Is there a gap in a chain of 4 species with biased exchange?

Each site of an infinite chain has the states |0⟩, |1⟩, |2⟩, |3⟩, and H = Σhᵢ, where hᵢ acts on 2 consecutive sites as 2P₁ + 2P₂ + 3P₃ + P₄ + P₅ + 2P₆, with orthogonal projectors on
P₁: |01⟩ − 2|10⟩
P₂: |02⟩ − 4|20⟩
P₃: 2|03⟩ − 3|30⟩
P₄: |12⟩ − 4|21⟩
P₅: 2|13⟩ − 3|31⟩
P₆: |23⟩ − 4|32⟩
Bound Δ, the infimum of the positive spectrum over all finite defects and domain walls between zero-energy states.

All bounds are rounded outwards (lower ones down, upper ones up). The factor after “at least” comes from the printed bounds, and is rounded down.

The moves conserve the counts N(1), N(2) and N(3). Up to period 3, the repeating patterns on which no term acts are 0, 1, 2 and 3.

Upper bounds. H maps a finite defect in such patterns only to other shapes and positions of it, and any positive level among these is at least Δ (z is the Bloch phase per step, tried at ±1). A search of hundreds of defects for low levels gave these examples:
- …000 1 000… only hops, in steps of 1. On it 5H = 10 − 4z − 4z⁻¹. At z = 1 this is 2/5.
- …000 3 000… only hops, in steps of 1. On it 13H = 39 − 18z − 18z⁻¹. At z = 1 this is 3/13.
- …111 3 111… only hops, in steps of 1. On it 13H = 13 − 6z − 6z⁻¹. At z = 1 this is 1/13.

On 3 sites, h₁+h₂ splits the strings on which it acts into connected classes. Those with the lowest nonzero levels are:
012 021 102 120 201 210: [[39,−20,−68,0,0,0], [−20,90,0,0,−40,0], [−68,0,146,−40,0,0], [0,0,−40,165,0,−20], [0,−40,0,0,194,−68], [0,0,0,−20,−68,216]]/85, eigenvalues 0, 0.885, 1.51, 1.86, 2.46, …
013 031 103 130 301 310: [[46,−30,−52,0,0,0], [−30,105,0,0,−90,0], [−52,0,164,−90,0,0], [0,0,−90,155,0,−30], [0,−90,0,0,161,−52], [0,0,0,−30,−52,149]]/65, eigenvalues 0, 0.673, 1.25, 2.29, 3.71, …
112 121 211 (and 1 more with this spectrum): [[1,−4,0], [−4,17,−4], [0,−4,16]]/17, eigenvalues 0, 13/17, 21/17
113 131 311 (and 1 more with this spectrum): [[4,−6,0], [−6,13,−6], [0,−6,9]]/13, eigenvalues 0, 7/13, 19/13
123 132 213 231 312 321: [[39,−104,−52,0,0,0], [−104,484,0,0,−102,0], [−52,0,276,−102,0,0], [0,0,−102,179,0,−104], [0,−102,0,0,166,−52], [0,0,0,−104,−52,624]]/221, eigenvalues 0, 0.478, 0.620, 1.53, 2.41, …

Lower bounds. Let εₘ be the least nonzero level of m consecutive terms with open ends. Terms more than 1 apart commute, so their products are ≥ 0, and ‖h‖ ≤ 3. Squaring the block and adding its translates, as Knabe did, then gives Δ ≥ (mεₘ − 3)/(m − 1), which no length below makes positive. A semidefinite program also finds a γ for which H² − γH splits into positive m-term pieces and positive distant products, so Δ ≥ γ.
m | largest matrix | εₘ ≥ | in the class of | unknowns in the program | γ | seconds
2 | 6 | 0.4778 | 123 | 6 | 0.0769230 | 0.07
3 | 24 | 0.2999 | 1233 | – | not run | 0.04
4 | 60 | 0.2204 | 12333 | – | not run | 0.09
5 | 180 | 0.1778 | 123333 | – | not run | 0.4

A short certificate, checked exactly, is M = {h₁,h₂} + ΣᵢΣ_P aᵢ(P) g(P) Pᵢ ≥ 0, where h = Σg(P) P:
projector | g | a₁, a₂ | g − Σa
P₁ | 2 | 4/3, 23/39 | 1/13
P₂ | 2 | 3/2, 11/26 | 1/13
P₃ | 3 | 3/2, 37/26 | 1/13
P₄ | 1 | 2/3, 10/39 | 1/13
P₅ | 1 | 6/13, 6/13 | 1/13
P₆ | 2 | 1/2, 37/26 | 1/13
The anticommutators have total weight 1 at distance 1, as in H², and farther terms commute and have products ≥ 0. So the translates of M add up to at most H² − (1/13)H, and Δ ≥ 1/13. On each class of connected states on which a term acts, M is
001 010 100 (and 1 more with this spectrum): [[230,−772,624], [−772,2688,−2288], [624,−2288,2080]]/975, eigenvalues 0, 0.0978, 5.03
002 020 200 (and 1 more with this spectrum): [[187,−956,832], [−956,5319,−5980], [832,−5980,10608]]/3757, eigenvalues 0, 0.402, 3.89
003 030 300 (and 1 more with this spectrum): [[444,−1098,648], [−1098,2763,−1674], [648,−1674,1053]]/338, eigenvalues 0, 0.123, 12.5
012 021 102 120 201 210: eigenvalues 0, 0.149, 0.378, 2.28, 3.56, …
013 031 103 130 301 310: eigenvalues 0, 0.0146, 0.153, 2.96, 8.56, …
023 032 203 230 302 320: eigenvalues 0, 0.162, 0.165, 7.80, 10.5, …
112 121 211 (and 1 more with this spectrum): [[170,−836,624], [−836,4410,−4264], [624,−4264,7072]]/11271, eigenvalues 0, 0.119, 0.914
113 131 311 (and 1 more with this spectrum): [[24,−60,36], [−60,150,−90], [36,−90,54]]/169, eigenvalues 0 (×2), 228/169
123 132 213 231 312 321: eigenvalues 0, 0.00318, 0.0197, 1.66, 4.36, …
223 232 322 (and 1 more with this spectrum): [[629,−2724,832], [−2724,11949,−4212], [832,−4212,3536]]/3757, eigenvalues 0, 0.487, 3.80

The certificate meets the last defect's level, so Δ = 1/13 exactly. The level ε₅ exceeds Δ by a factor of at least 2.3.